Lowest level of a quantum-well structure with 100 meV barriers

In this cross-section the outer rectangles reach to infinity. The inner columns are 4 and 6 nm wide, and the inner rows, from the top, 5 and 4 nm high.

  1    2   [3]   4
  5    6   [7]  [8]
  9  [10] [11]  12
 13   14   15   16

Brackets mark the well material, with V = 0 and effective mass m = 0.35. Elsewhere V = 100 meV and m = 0.4. Bound the lowest level E of −∇·c∇ + V in the plane, where c = (38.1/m) meV·nm², and its binding energy below the continuum of the quantum wells. Then bound the probabilities of some well-occupied rectangles.

Bounds, including those on the binding energy and probabilities, are rounded outwards (lower ones down, upper ones up). Gaps, binding energies and the probabilities' ranges come from the printed bounds.

In meV and nm, c = 108.9 in the well and 95.25 outside. Motion along any one column or row costs at least that line's one-dimensional lowest level ε.

line | well widths | ε ≥
column 1, 5, 9, 13 | no well | 100
column 2, 6, 10, 14 | 4 nm | 26.9
column 3, 7, 11, 15 | unbounded | 0
column 4, 8, 12, 16 | 5 nm | 20.2
row 1, 2, 3, 4 | 6 nm | 15.6
row 5, 6, 7, 8 | unbounded | 0
row 9, 10, 11, 12 | 10 nm | 7.1
row 13, 14, 15, 16 | no well | 100

The outermost lines put the continuum's edge between 15.6848 and 15.6849. With ε as the potential along the other axis, and the smaller c throughout, the adiabatic bound is E ≥ 8.7 by columns and 7.5 by rows. Hard walls around a 6 nm strip give E ≤ 108.9×π²/36 ≤ 29.9, too high to show binding.

Hersch's method gives each shared border its own number p, and adds p∫ψ² over that border to the energy on one side and −p∫ψ² on the other, which changes nothing in total. Each rectangle then separates into intervals with these Robin coefficients at their ends (c∂ψ/∂n + pψ = 0), and E is at least the lowest rectangle's level. The table gives each interval's two coefficients and its ground state, with rounded constants and coordinates measured within the rectangle, and adds up the exact levels, each rounded down.

rectangle | x ends: ground state | y ends: ground state | level ≥
1 | (open, −90): exp(0.945x) | (0, open): 1 | 100 − 85.1 = 14.9
2 | (90, −90): exp(0.945x) | (−2, open): exp(−0.0210y) | 100 − 85.1 − 0.1 = 14.8
3 | (90, 68): sin(0.366x + 0.42) | (−10, open): exp(−0.0919y) | 14.5 − 1.0 = 13.5
4 | (−68, open): exp(−0.714x) | (−58, open): exp(−0.609y) | 100 − 48.6 − 35.4 = 16.0
5 | (open, −56): exp(0.588x) | (−70, 0): cosh(0.736(5−y)) | 100 − 33.0 − 51.6 = 15.4
6 | (56, −84): cosh(0.882x + 0.80) | (−32, 2): cosh(0.354(5−y) + 0.059) | 100 − 74.2 − 12.0 = 13.8
7 | (84, 20): sin(0.294x + 0.36) | (12, 10): cos(0.193y − 0.52) | 9.4 + 4.0 = 13.4
8 | (−20, open): exp(−0.184x) | (76, 58): sin(0.397y + 0.52) | −3.7 + 17.1 = 13.4
9 | (open, −100): exp(1.05x) | (60, 70): sin(0.479(4−y) + 0.58) | 100 − 105.0 + 21.8 = 16.8
10 | (100, −30): sinh(0.226x + 0.25) | (90, 32): sin(0.425y + 0.47) | −5.6 + 19.6 = 14.0
11 | (30, 48): sin(0.291(6−x) + 0.58) | (94, −12): sin(0.213y + 0.24) | 9.2 + 4.9 = 14.1
12 | (−48, open): exp(−0.504x) | (46, −76): cosh(0.799y + 0.70) | 100 − 24.2 − 60.8 = 15.0
13 | (open, −68): exp(0.714x) | (open, −60): exp(0.630y) | 100 − 48.6 − 37.8 = 13.6
14 | (68, −16): sin(0.0977x + 0.14) | (open, −90): exp(0.945y) | 100 + 0.9 − 85.1 = 15.8
15 | (16, 78): sin(0.292(6−x) + 0.34) | (open, −94): exp(0.987y) | 100 + 8.1 − 92.8 = 15.3
16 | (−78, open): exp(−0.819x) | (open, −46): exp(0.483y) | 100 − 63.9 − 22.3 = 13.8

Hence E ≥ 13.4, set by rectangles 7 and 8. Subdividing tightens this. Each row below uses the optimal p on its grid for the lower bound, and Rayleigh–Ritz with piecewise biquadratic functions for the upper one. Those end in exponential tails.

parts per inner side | per open side | numbers p | lower | upper | gap/binding | time
1 | 1 | 24 | 13.68 | 15.93 | 176% | 6 ms
2 | 2 | 112 | 14.20 | 14.50 | 23% | 20 ms
4 | 4 | 480 | 14.340 | 14.412 | 5.6% | 50 ms
8 | 8 | 1984 | 14.387 | 14.406 | 1.5% | 0.2 s
16 | 17 | 8580 | 14.4006 | 14.4054 | 0.38% | 1.3 s

It binds by 1.2794 to 1.2843 meV (the table divides by the first), where the adiabatic bound allows 7.0 and the certificate 2.3.

Add a potential ±v where the ground state has probability P. As a trial state it gives E(±v) ≤ E ± vP, so with E ≤ 14.4054, Hersch's lower bounds on E(+v) and E(−v) confine P.

place | v | E(+v) ≥ | E(−v) ≥ | proved range of P | best trial state
7 | 0.5 | 14.5772 | 14.1904 | 34.3% to 43.0% | 38.7%
3 | 0.5 | 14.5398 | 14.2163 | 26.8% to 37.9% | 32.4%
8 | 1 | 14.5105 | 14.2491 | 10.5% to 15.7% | 12.9%
11 | 1 | 14.4917 | 14.2732 | 8.6% to 13.3% | 10.9%
the barrier | 5 | 14.5772 | 14.1866 | 3.4% to 4.4% | 3.9%